Boundary terms in a cluster bound for the spinless t–V model on the square bilayer at n = 1/2

Spinless fermions move on an infinite two-dimensional lattice with sites A and B in each cell. Each cell's bonds, with the far end's cell offset in brackets, are of two types:
  α: A–A(1,0), B–B(1,0), A–A(0,1), B–B(0,1), with t = 1
  β (between the layers): A–B, with t = 1.5
Each site has five bonds.

  H = Σ_bonds [−t T_ij + V q_i q_j],

with T_ij = c†_i c_j + h.c. and q_i = n_i − ½. Here V = 2. There are n = 1/2 fermions per site, or 1 per cell, and e is the ground-state energy per site.

Take the cluster A00 B00 A01 B01 A10 A11, with sites numbered 1 to 6 in that order. Sites are named by position, so B10 is site B of cell (1,0). Which equalities between the means of equivalent operators raise its lower bound on e most, once the weights of H's own terms are optimized?

Bounds are rounded outwards (lower ones down, upper ones up). Gaps and percentages come from the printed numbers.

Averaging a ground state over the lattice's symmetries keeps its energy and gives equivalent terms equal means. All sites are equivalent. So if a cluster operator h has the same total coefficient, for each type of term, as one cell of H, then 2e = ⟨h⟩, which is at least the lowest level λ of h over all sectors of particle number. Particle–hole symmetry makes a chemical potential unnecessary. A cluster's means refer to the lowest state of h, or to a mixture if there are several. The cluster has the bonds α 13 15 24 36 56, β 12 34. Equal weights give
  h = −0.8(T_13 + T_15 + T_24 + T_36 + T_56) − 0.75(T_12 + T_34) + 1.6(q_1 q_3 + q_1 q_5 + q_2 q_4 + q_3 q_6 + q_5 q_6) + (q_1 q_2 + q_3 q_4),
and e ≥ −2.1234. The largest sector has 20 states. Some of the means that should agree are (uncertified)
  T_13 −0.043, T_15 0.694, T_24 0.644, T_56 0.367;
  q_1 q_3 −0.103, q_1 q_5 −0.197, q_2 q_4 −0.184, q_5 q_6 −0.146.
The optimized weights round to
  h = −1.4 T_13 − 1.2(T_15 + T_36)/2 − 0.57 T_24 − 0.83 T_56 − 1.5(T_12 + T_34)/2 + 3.69 q_1 q_3 + 5.48(q_1 q_5 + q_3 q_6)/2 − 0.7 q_2 q_4 − 0.47 q_5 q_6 + 2(q_1 q_2 + q_3 q_4)/2.
With 0, 1, 2, … fermions the lowest levels are about 2.50, −2.84, −3.77, −3.952, −3.77, −2.84, 2.50. The proved minimum gives e ≥ −3.9518/2 = −1.9759. A separate certificate, not shown, has less rounded coefficients, and its own minimum over all particle numbers gives −1.9758.

Upper bounds come from trial states. Uncorrelated sites, filled at random, have energy 0. A Hartree–Fock state in a doubled cell (densities that differ by up to 0.86 on equivalent sites) gives e ≤ −1.5927. Separate strips holding 13/15 of the bonds, in matrix-product states of bond dimension 50, give e ≤ −1.4430. A gap is the distance from a lower bound to −1.5927, relative to the energy 1.5927 gained over the uncorrelated sites.

If operators F and G are equivalent in the lattice, a multiple of F − G may be added to h, and the best one forces ⟨F⟩ = ⟨G⟩. Below, operators are averaged over the permutations generated by (1 3)(2 4)(5 6). For the three types of operator whose means disagree most, among simple ones on up to three orbitals, imposing just the most violated relation gives
  q_5 T_14 − q_2 T_46, with mean 0.073: e ≥ −1.9325;
  q_2 T_14 − q_1 T_25, with mean 0.055: e ≥ −1.9362;
  q_1 T_46 − q_5 T_23, with mean 0.033: e ≥ −1.9652.
Each step below makes such trials and keeps the best, reoptimizing all coefficients. An arrow is a translation, and ~ another symmetry.
step | F | G | their sites | ⟨F⟩, ⟨G⟩ before | both after | lower bound | its rise as a share of the starting gap
1 | q_5 T_14 | q_2 T_46 | A10 A00 B01 ~ B00 B01 A11 | 0.113, 0.040 | 0.069 | −1.9325 | 11%
2 | q_2 T_14 | q_1 T_25 | B00 A00 B01 ~ A00 B00 A10 | −0.040, −0.060 | −0.044 | −1.9267 | 1.5%
3 | q_5 T_23 | q_1 T_46 | A10 B00 A01 ~ A00 B01 A11 | −0.016, −0.030 | −0.025 | −1.9207 | 1.6%

Optimizing the weights of H's terms imposes 6 relations and gives −1.9758. Whole families add to that:
family | more relations | lower bound | share of that gap closed
+ q_k T_ij | 6 | −1.9203 | 14%
+ the families on up to two orbitals together | 1 | −1.9758 | 0%
+ the families on up to three orbitals together | 7 | −1.9203 | 14%
The single family's largest mismatch at the optimized weights is q_5 T_14 0.113 against q_2 T_46 0.040.
The family q_i q_j, with one relation, gains next to nothing alone and has no row. The last row took <0.1 s from a warm start, and the three chosen relations reach 99.3% of its gain over their starting point.

The gap 0.3276 of the best bound splits among the terms of H by the difference of their uncertified means:
term | coefficient per site | mean in the bound | in the best trial state | part of the gap
T_ij on α bonds | −2 | 0.42559 | 0.19465 | 0.4619
q_i q_j on α bonds | 4 | −0.16350 | −0.19288 | −0.1175
T_ij on β bonds | −0.75 | 0.35974 | 0.30109 | 0.0440
q_i q_j on β bonds | 1 | −0.14528 | −0.20608 | −0.0608

Result: −1.9203 ≤ e ≤ −1.5927, a gap of 21%. The lower bound comes from adding the family q_k T_ij, by a separate certificate that is not shown.